Quantum Max Cut on a graph with 9 vertices and 11 edges

On 9 qubits, hᵢⱼ = (1 − SWAPᵢⱼ)/2 projects on a singlet. Bound the top eigenvalue λ of Σ hᵢⱼ over the 11 edges 1–2, 1–7, 2–3, 3–4, 4–5, 5–6, 5–8, 6–7, 7–8, 7–9, 8–9.

Bounds are rounded outwards (lower ones down, upper ones up). Percentages come from the printed bounds, and the share of λ that the matching achieves is rounded down.

Any state's score bounds λ from below. A maximum cut, {1,3,4,6,8,9} | {2,5,7}, misses 3–4, 8–9, and scores 9/2 as a product state. Singlets on the matching 1–7, 3–4, 5–6, 8–9 leave 1/4 on the other edges, and score 4 + 7/4 = 5.75.

From above, a star of d edges has Σh ≤ (d+1)/2, so the positive parts of 2⟨h⟩ − 1 form a fractional matching. Its dual, yᵢ + yⱼ ≥ 1 with y = 1/2 on every vertex, gives λ ≤ (11 + 4.5)/2 = 7.75.

Squares of Hermitian operators are nonnegative, and expand by h² = h and {hᵢⱼ, hᵢₖ} = (hᵢⱼ + hᵢₖ − hⱼₖ)/2.
  (6 − 5h₁₂ − 3h₁₇)² = 36 − 27.5h₁₂ − 19.5h₁₇ − 7.5h₂₇, weight 1
  (4 − 3h₁₂ − 2h₂₃)² = 16 − 12h₁₂ − 9h₂₃ − 3h₁₃, weight 3
  (6 − 3h₂₃ − 5h₃₄)² = 36 − 19.5h₂₃ − 27.5h₃₄ − 7.5h₂₄, weight 2
  (2 − (h₄₅ + h₅₆ + h₅₈))² = 4 − 2(h₄₅ + h₅₆ + h₅₈) − 0.5(h₄₆ + h₄₈ + h₆₈), weight 33
  (4 − 2h₁₇ − 3h₆₇)² = 16 − 9h₁₇ − 12h₆₇ − 3h₁₆, weight 5
  (3 − 2(h₇₈ + h₇₉ + h₈₉))² = 9 − 6(h₇₈ + h₇₉ + h₈₉), weight 11
The weighted sum is ≥ 0, with constant 36 + 3×16 + 2×36 + 33×4 + 5×16 + 11×9 = 467. Dropping non-edges, each coefficient of −h should reach 66:
  1–2: 27.5 + 3×12 = 63.5, short by 2.5
  1–7: 19.5 + 5×9 = 64.5, short by 1.5
  2–3: 3×9 + 2×19.5 = 66
  3–4: 2×27.5 = 55, short by 11
  4–5: 33×2 = 66
  5–6: 33×2 = 66
  5–8: 33×2 = 66
  6–7: 5×12 = 60, short by 6
  7–8: 11×6 = 66
  7–9: 11×6 = 66
  8–9: 11×6 = 66
Since h ≤ 1, λ ≤ (467 + 21)/66 < 7.3940.

Diagonalization certifies 6.64790 ≤ λ ≤ 6.64791. Measured from the lower end, the stars are 17% off and these squares 11%. At level k of a hierarchy, a semidefinite program finds the best sum of squares of degree-k polynomials in Paulis or swaps:
  Pauli level 1 (36 moments): λ ≤ 9.3530, 41% off
  swap level 1 (414 moments): λ ≤ 6.8740, 3.4% off
  Pauli level 2 (414 moments, 0.1 s): λ ≤ 6.7434, 1.4% off
  swap level 1 plus products of two edges (981 moments, 0.7 s): λ ≤ 6.64809, 0.0029% off

Uncertified ⟨h⟩ at swap level 1 (in brackets, the top eigenstate): 0.78 (0.86) on 1–2, 0.61 (0.45) on 1–7, 0.61 (0.53) on 2–3, 0.79 (0.82) on 3–4, 0.59 (0.53) on 4–5, 0.64 (0.53) on 5–6, 0.66 (0.75) on 5–8, 0.73 (0.79) on 6–7, 0.42 (0.51) on 7–8, 0.36 (0.39) on 7–9, 0.68 (0.47) on 8–9. The relaxation puts 12.168 on the 36 pairs within {1…9}, where a total spin ≥ 1/2 allows (9 − 1)(9 + 3)/8 = 12. That constraint alone gives 6.8607, closing 6% of the gap.

Total spin 9/2 scores 0. For each lower total spin S, the top eigenvalue, and its bound from swap level 1 with ⟨hS²⟩ = S(S+1)⟨h⟩ imposed:
  S = 7/2, irrep [8,1], dimension 9 − 1 = 8: 2.712; bound 2.712
  S = 5/2, irrep [7,2], dimension 36 − 9 = 27: 4.668; bound 4.813
  S = 3/2, irrep [6,3], dimension 84 − 36 = 48: 6.168; bound 6.294
  S = 1/2, irrep [5,4], dimension 126 − 84 = 42: 6.648; bound 6.836
Only S = 1/2 has a bound reaching λ.

By the printed squares alone, the matching achieves 5.75/7.3940 ≥ 77.7% of λ. With an integral matching the star formula would read (11 + 4)/2 = 7.5, and the squares prove that too.